Smearing bounds for a quantum plasma of three species

Point charges Z fill space on a rigid background of charge density −3/(4πr_s³), with Coulomb forces, in Hartree units. We bound the ground-state energy per particle, ε, at r_s = 0.03, 0.2, 1 and 4.

Species | Fixed share | Z | Mass | Statistics
A | 0.2 | 2 | 1 | Bose
B | 0.7 | 4 | 2 | Fermi, four flavours
C | 0.1 | 5 | 5 | Bose

Bounds are rounded outwards (lower ones down, upper ones up), and each species' trial energy is rounded up. Gaps come from the printed numbers.

Following Lieb and Narnhofer, smear each charge over a radius R, with a share Q(y) of it within yR. By Newton's theorem that lowers the repulsion, and with the self-energies Z²α/R added the electrostatic energy is positive. Here α = (1 + ∫₀¹Q²/y² dy)/2. The background costs ZβR²/(2r_s³) more, with β = ∫₀¹y² dQ. The best R = r_s∛(Zα/β) bounds the potential energy by −cZ^(5/3)/r_s, where c = (3/2)∛(α²β).

(a) The density ∝ (1 + y²)(1 − y⁴)/y² has Q = (105/104)y + (35/104)y³ − (21/104)y⁵ − (15/104)y⁷, so Q²/y² = 11025/10816 + (3675/5408)y² − (245/832)y⁴ − (1155/2704)y⁶ − (609/10816)y⁸ + (315/5408)y¹⁰ + (225/10816)y¹². Then 2α = 1 + 11025/10816 + 1225/5408 − 49/832 − 165/2704 − 203/32448 + 315/59488 + 225/140608 = 154178/72501, and β = 35/104 + 21/104 − 15/104 − 35/312 = 11/39. So ∛(α/β) = 1.556 and c ≤ 1.0248.

(b) The density ∝ (1 + 3y)(1 − y²)/y has Q = (10/13)y² + (20/13)y³ − (5/13)y⁴ − (12/13)y⁵, so Q²/y² = (100/169)y² + (400/169)y³ + (300/169)y⁴ − (440/169)y⁵ − (35/13)y⁶ + (120/169)y⁷ + (144/169)y⁸. Then 2α = 1 + 100/507 + 100/169 + 60/169 − 220/507 − 5/13 + 15/169 + 16/169 = 255/169, and β = 5/13 + 12/13 − 10/39 − 60/91 = 107/273. So ∛(α/β) = 1.244 and c ≤ 0.9098.

(c) The density ∝ (1 + y)/y has Q = (3/5)y² + (2/5)y³, so Q²/y² = (9/25)y² + (12/25)y³ + (4/25)y⁴. Then 2α = 1 + 3/25 + 3/25 + 4/125 = 159/125, and β = 3/10 + 6/25 = 27/50. So ∛(α/β) = 1.056 and c ≤ 0.9034.

The uniform ball has α = β = 3/5 and c = 9/10, the best of these. Here ⟨Z^(5/3)⟩ = 0.2 × 3.174802 + 0.7 × 10.07937 + 0.1 × 14.62009 = 9.152528, which one radius for all would raise to ∛(⟨Z²⟩²⟨Z⟩) = ∛(14.5² × 3.7) = 9.196994. Ideal Fermi seas bound the kinetic energy by (0.7 × 0.1146983)/r_s² = 0.08028881/r_s². From above, fermions take the best of a Fermi sea, a polarized one and a polarized determinant of Gaussians on a bcc lattice while bosons take a Bogoliubov state or a bcc crystal of Gaussians. The species are either mixed but independent, or apart in neutral domains, and the table has each one's energy per particle.

r_s | 0.03 | 0.2 | 1 | 4
ε ≥, uniform balls of one radius | −186.8 | −39.38 | −8.198 | −2.065
ε ≥, (a) | −223.5 | −44.90 | −9.300 | −2.340
ε ≥, (b) | −188.4 | −39.63 | −8.247 | −2.077
ε ≥, (c) | −186.5 | −39.34 | −8.189 | −2.063
ε ≥, uniform balls with R ∝ ∛Z | −185.4 | −39.18 | −8.157 | −2.055
A mixed | −12.6 (Bogoliubov) | −2.39 (Bogoliubov) | −0.664 (crystal) | −0.251 (crystal)
B mixed | 16.2 (sea) | −20.68 (crystal) | −6.379 (crystal) | −1.826 (crystal)
C mixed | −118.1 (crystal) | −27.43 (crystal) | −6.169 (crystal) | −1.611 (crystal)
ε ≤, mixed | −2.9 | −17.69 | −5.215 | −1.489
A apart | −23.3 (Bogoliubov) | −4.67 (Bogoliubov) | −1.061 (Bogoliubov) | −0.445 (crystal)
B apart | 31.3 (sea) | −21.63 (crystal) | −6.902 (crystal) | −1.992 (crystal)
C apart | −164.7 (Bogoliubov) | −48.72 (crystal) | −11.595 (crystal) | −3.086 (crystal)
ε ≤, apart | 0.8 | −20.94 | −6.203 | −1.792
best gap/(0.9⟨Z^(5/3)⟩/r_s) | 66% | 44% | 24% | 13%